Certified bond orders and charges of sesquifulvalene in the Hubbard model

The molecule is C₁₂H₁₀, with the SMILES C1=CC=CC(=C2C=CC=C2)C=C1. Its 12 carbons, numbered in that order, have one π orbital each, and the 13 bonds are 1–2–…–10, 11–12, 1–12, 5–11 and 6–10. The Hamiltonian is H = −t Σ hᵢⱼ + U Σ nᵢ↑nᵢ↓, where hᵢⱼ = Σσ (c†ᵢσ cⱼσ + h.c.) hops along a bond. Here t = 1 and U = 1.5, so energies are in units of t.

Consider the lowest state of this finite lattice model with 12 π electrons and total spin S = Sᶻ = 0, or the equal mixture if there are several. We bound its expectation values of 12 local operators X, such as h₇₈, n₇, n₄↑n₄↓ and S₇·S₈. A bond's order is ⟨hᵢⱼ⟩/2.

Bounds are rounded outwards (lower ones down, upper ones up). Ratios and percentages come from the printed numbers.

The Hückel levels are −2.284, −1.893, −1.354, −1.247, −0.618, −0.570, 0.445, 0.473, 1.465, 1.618, 1.802 and 2.162, so 12 free electrons close a shell below a gap of 1.015. Atom by atom, the frontier orbitals are (0.23, 0.23, −0.10, −0.28, −0.06, 0.53, 0.18, −0.43, −0.43, 0.18, −0.28, −0.10) at −0.570 and (0.42, −0.42, −0.23, 0.52, 0, 0, 0, 0, 0, 0, −0.52, 0.23) at 0.445. A Lanczos vector of spin 0 over 853,776 determinants shows that the lowest singlet has ⟨H⟩ ≤ −11.7670, against −11.3525 for the best determinant found, a correlation energy of 0.4145. So that singlet's ⟨X⟩ lies between the least and greatest values over all moments that obey its ceiling on ⟨H⟩, make ⟨A†B⟩ a positive semidefinite matrix, and have ⟨A†Z⟩ = 0 for Z = Σnᵢ − 12 and the total Sᶻ and S⁺. They are also invariant under spin rotations and the four permutations of the atoms that preserve H. A and B run over 1, cᵢσ, nᵢ, nᵢ↑nᵢ↓, cᵢ↑cᵢ↓ and the spins Sᵢ and the families below, together with adjoints, spin-rotated images and i ↔ j.

level | added | moments | ⟨H⟩ ≥ | room under the ceiling | room/correlation energy | seconds for all X
1 | nᵢ↓cᵢ↑ on the 12 atoms | 304 | −12.1679 | 0.4009 | 97% | 3.1
2 | Sᶻᵢcⱼ↑ + S⁻ᵢcⱼ↓ on the 13 bonds | 625 | −11.9415 | 0.1745 | 42% | 8.8
3 | Sᶻᵢcₖ↑ + S⁻ᵢcₖ↓ on the 16 pairs i, k two bonds apart; c†ⱼ↓cᵢ↑cᵢ↓ on the 13 bonds | 1953 | −11.8403 | 0.0733 | 18% | 110
4 | stationarity conditions, ⟨[H, A†B]⟩ = 0, true of any eigenstate, for A and B of the form cᵢ↑ or nᵢ↓cᵢ↑ | 2019 | −11.8352 | 0.0682 | 16% | 120

Each end of each interval on ⟨X⟩ has its own verified certificate.

X | free electrons | level 1 | level 2 | level 3 | level 4 | symmetry-averaged trial state
h₁₂ | 1.340 | [0.38, 1.84] | [0.80, 1.70] | [1.024, 1.584] | [1.159, 1.449] | 1.339
h₁,₁₂ | 1.225 | [0.53, 1.70] | [0.75, 1.51] | [0.892, 1.385] | [1.008, 1.259] | 1.151
h₃₄ | 1.366 | [0.69, 1.73] | [0.98, 1.63] | [1.140, 1.546] | [1.234, 1.448] | 1.368
h₅₆ | 0.892 | [0.10, 1.58] | [0.46, 1.43] | [0.676, 1.304] | [0.852, 1.144] | 0.993
h₇₈ | 1.380 | [0.64, 1.78] | [0.97, 1.67] | [1.158, 1.584] | [1.254, 1.478] | 1.390
h₇₈ − h₅₆ | 0.488 | [−0.47, 1.27] | [−0.14, 0.90] | [0.060, 0.703] | [0.216, 0.516] | 0.397
n₅ | 0.876 | [0.48, 1.39] | [0.61, 1.21] | [0.707, 1.093] | [0.842, 0.962] | 0.892
n₇ | 1.166 | [0.74, 1.41] | [0.91, 1.33] | [1.002, 1.270] | [1.079, 1.177] | 1.142
n₄↑n₄↓ | 0.197 | [0.01, 0.36] | [0.05, 0.27] | [0.082, 0.224] | [0.110, 0.181] | 0.154
n₆↑n₆↓ | 0.334 | [0.00, 0.58] | [0.08, 0.48] | [0.155, 0.408] | [0.202, 0.329] | 0.286
S₅·S₆ | −0.075 | [−0.63, 0.63] | [−0.34, 0.04] | [−0.247, −0.021] | [−0.222, −0.046] | −0.118
S₇·S₈ | −0.178 | [−0.63, 0.63] | [−0.43, −0.09] | [−0.356, −0.157] | [−0.326, −0.191] | −0.248

Level 3 proves that bond 7–8 has a higher order than 5–6 and that atom 7 has a negative π charge. Level 4 proves that the interaction lowers ⟨n₄↑n₄↓⟩, that the interaction lowers ⟨S₇·S₈⟩ and that atom 5 has a positive π charge. Subtracting level 4's intervals of h₇₈ and h₅₆ would give [0.110, 0.626], 1.72 times as wide as bounding the difference itself. Stationarity narrows the intervals by 22% for S₅·S₆ up to 69% for n₅.

A worse trial state raises the ceiling. At level 3 the interval for h₅₆ then grows like this:

ceiling raised by | room | interval | width/√room
0 | 0.0733 | [0.676, 1.304] | 2.3
0.07 | 0.1433 | [0.533, 1.410] | 2.3
0.2 | 0.2733 | [0.335, 1.539] | 2.3
1 | 1.0733 | [−0.435, 1.882] | 2.2

From the first row to the third, the width goes as the room to the power 0.49, near the ½ expected if the least energy at fixed ⟨X⟩ is quadratic in ⟨X⟩.